Power iteration with two-sided bounds for two bosons and an impurity on a square

The bonds ⟨ij⟩ are 1–2, 1–4, 2–3, 3–4. Two bosons hop with amplitude −t and an impurity with −t′. Two bosons on one site have energy U, and each boson on the impurity's site adds V. Enclose the lowest eigenvalue E₀ for
  (a) t = 1; t′ = 1; U = 2; V = 6
  (b) t = 3; t′ = 2; U = 3; V = −4
  (c) t = 1; t′ = 3; U = 8; V = 6

Bounds are rounded outwards (lower ones down, upper ones up). Percentages come from the rounded numbers as printed.

(a) Let ψ depend on the particles' sites, in the order named. No off-diagonal element is positive, so by Perron–Frobenius some ground state is nonnegative and has every symmetry. Up to the site permutations (1 2 3 4) and (1 3), and exchanging the bosons, the amplitudes (with their weights) are ψ₁ on [1,1,1] (4), ψ₂ on [1,1,2] (8), ψ₃ on [1,1,3] (4), ψ₄ on [1,2,1] (16), ψ₅ on [1,2,3] (16), ψ₆ on [1,3,1] (8), ψ₇ on [1,3,2] (8). The weight w counts the configurations that share an amplitude. H is symmetric for the squared norm Σ wψ², and ⟨H⟩ = Σ wψ(Hψ)/Σ wψ². On the amplitudes, H acts as
  (Hψ)₁ = 14ψ₁ − 2ψ₂ − 4ψ₄
  (Hψ)₂ = −ψ₁ + 2ψ₂ − ψ₃ − 2ψ₄ − 2ψ₅
  (Hψ)₃ = −2ψ₂ + 2ψ₃ − 4ψ₅
  (Hψ)₄ = −ψ₁ − ψ₂ + 5ψ₄ − ψ₅ − ψ₆ − ψ₇
  (Hψ)₅ = −ψ₂ − ψ₃ − ψ₄ − ψ₅ − ψ₆ − ψ₇
  (Hψ)₆ = −2ψ₄ − 2ψ₅ + 6ψ₆ − 2ψ₇
  (Hψ)₇ = −2ψ₄ − 2ψ₅ − 2ψ₆

For any positive ψ, E₀ lies between the least and the greatest ratio Hψ/ψ (Collatz–Wielandt), taken entry by entry. A well-chosen constant minus H amplifies the ground state. Apply 11 − H repeatedly, removing common factors. Each row gives valid bounds, rounded outwards, with the first entry that sets each, and the best are kept:
ψ | Hψ | least ratio | greatest ratio
(1, 1, 1, 1, 1, 1, 1) | (8, −4, −4, 0, −6, 0, −6) | −6.0000 (ψ₅) | 8.0000 (ψ₁)
(3, 15, 15, 11, 17, 11, 17) | (−32, −44, −68, −8, −86, −24, −78) | −10.6667 (ψ₁) | −0.7272 (ψ₄)
(65, 209, 233, 129, 273, 145, 265) | (−24, −684, −1044, −312, −1254, −464, −1094) | −4.5935 (ψ₅) | −0.3692 (ψ₁)
The last ψ has ⟨H⟩ = −11101856/2772224 ≤ −4.0046.

Hence −4.5935 ≤ E₀ ≤ −4.0046, a gap of 15% of the trial energy's depth below the best unsymmetrized configuration (at 0). Numerically (uncertified) E₀ ≈ −4.0919, so the lower bound has 85% of the slack.

(b) Now
  (Hψ)₁ = −5ψ₁ − 4ψ₂ − 12ψ₄
  (Hψ)₂ = −2ψ₁ + 3ψ₂ − 2ψ₃ − 6ψ₄ − 6ψ₅
  (Hψ)₃ = −4ψ₂ + 3ψ₃ − 12ψ₅
  (Hψ)₄ = −3ψ₁ − 3ψ₂ − 6ψ₄ − 2ψ₅ − 3ψ₆ − 3ψ₇
  (Hψ)₅ = −3ψ₂ − 3ψ₃ − 2ψ₄ − 2ψ₅ − 3ψ₆ − 3ψ₇
  (Hψ)₆ = −6ψ₄ − 6ψ₅ − 4ψ₆ − 4ψ₇
  (Hψ)₇ = −6ψ₄ − 6ψ₅ − 4ψ₆

Apply −H repeatedly:
ψ | Hψ | least ratio | greatest ratio
(1, 1, 1, 1, 1, 1, 1) | (−21, −13, −13, −20, −16, −20, −16) | −21.0000 (ψ₁) | −13.0000 (ψ₂)
(21, 13, 13, 20, 16, 20, 16) | (−397, −245, −205, −362, −258, −360, −296) | −18.9048 (ψ₁) | −15.7692 (ψ₃)
(397, 245, 205, 362, 258, 360, 296) | (−7309, −4189, −3461, −6582, −4558, −6344, −5160) | −18.4106 (ψ₁) | −16.8829 (ψ₃)
The last ψ has ⟨H⟩ = −110083120/6178192 ≤ −17.8180.

Hence −18.4106 ≤ E₀ ≤ −17.8180, a gap of 4.6% of the trial energy's depth below the best unsymmetrized configuration (at −5). Numerically E₀ ≈ −17.8315, so the lower bound has 98% of the slack.

(c) Now
  (Hψ)₁ = 20ψ₁ − 6ψ₂ − 4ψ₄
  (Hψ)₂ = −3ψ₁ + 8ψ₂ − 3ψ₃ − 2ψ₄ − 2ψ₅
  (Hψ)₃ = −6ψ₂ + 8ψ₃ − 4ψ₅
  (Hψ)₄ = −ψ₁ − ψ₂ + 3ψ₄ − 3ψ₅ − ψ₆ − ψ₇
  (Hψ)₅ = −ψ₂ − ψ₃ − 3ψ₄ − 3ψ₅ − ψ₆ − ψ₇
  (Hψ)₆ = −2ψ₄ − 2ψ₅ + 6ψ₆ − 6ψ₇
  (Hψ)₇ = −2ψ₄ − 2ψ₅ − 6ψ₆

Apply 15 − H repeatedly:
ψ | Hψ | least ratio | greatest ratio
(1, 1, 1, 1, 1, 1, 1) | (10, −2, −2, −4, −10, −4, −10) | −10.0000 (ψ₅) | 10.0000 (ψ₁)
(5, 17, 17, 19, 25, 19, 25) | (−78, −18, −66, −84, −210, −124, −202) | −15.6000 (ψ₁) | −1.0588 (ψ₂)
(153, 273, 321, 369, 585, 409, 577) | (−54, −1146, −1410, −2060, −4442, −2916, −4362) | −7.5932 (ψ₅) | −0.3529 (ψ₁)
The last ψ has ⟨H⟩ = −87761856/12757888 ≤ −6.8790.

Hence −7.5932 ≤ E₀ ≤ −6.8790, a gap of 10% of the trial energy's depth below the best unsymmetrized configuration (at 0). Numerically E₀ ≈ −7.0195, so the lower bound has 80% of the slack.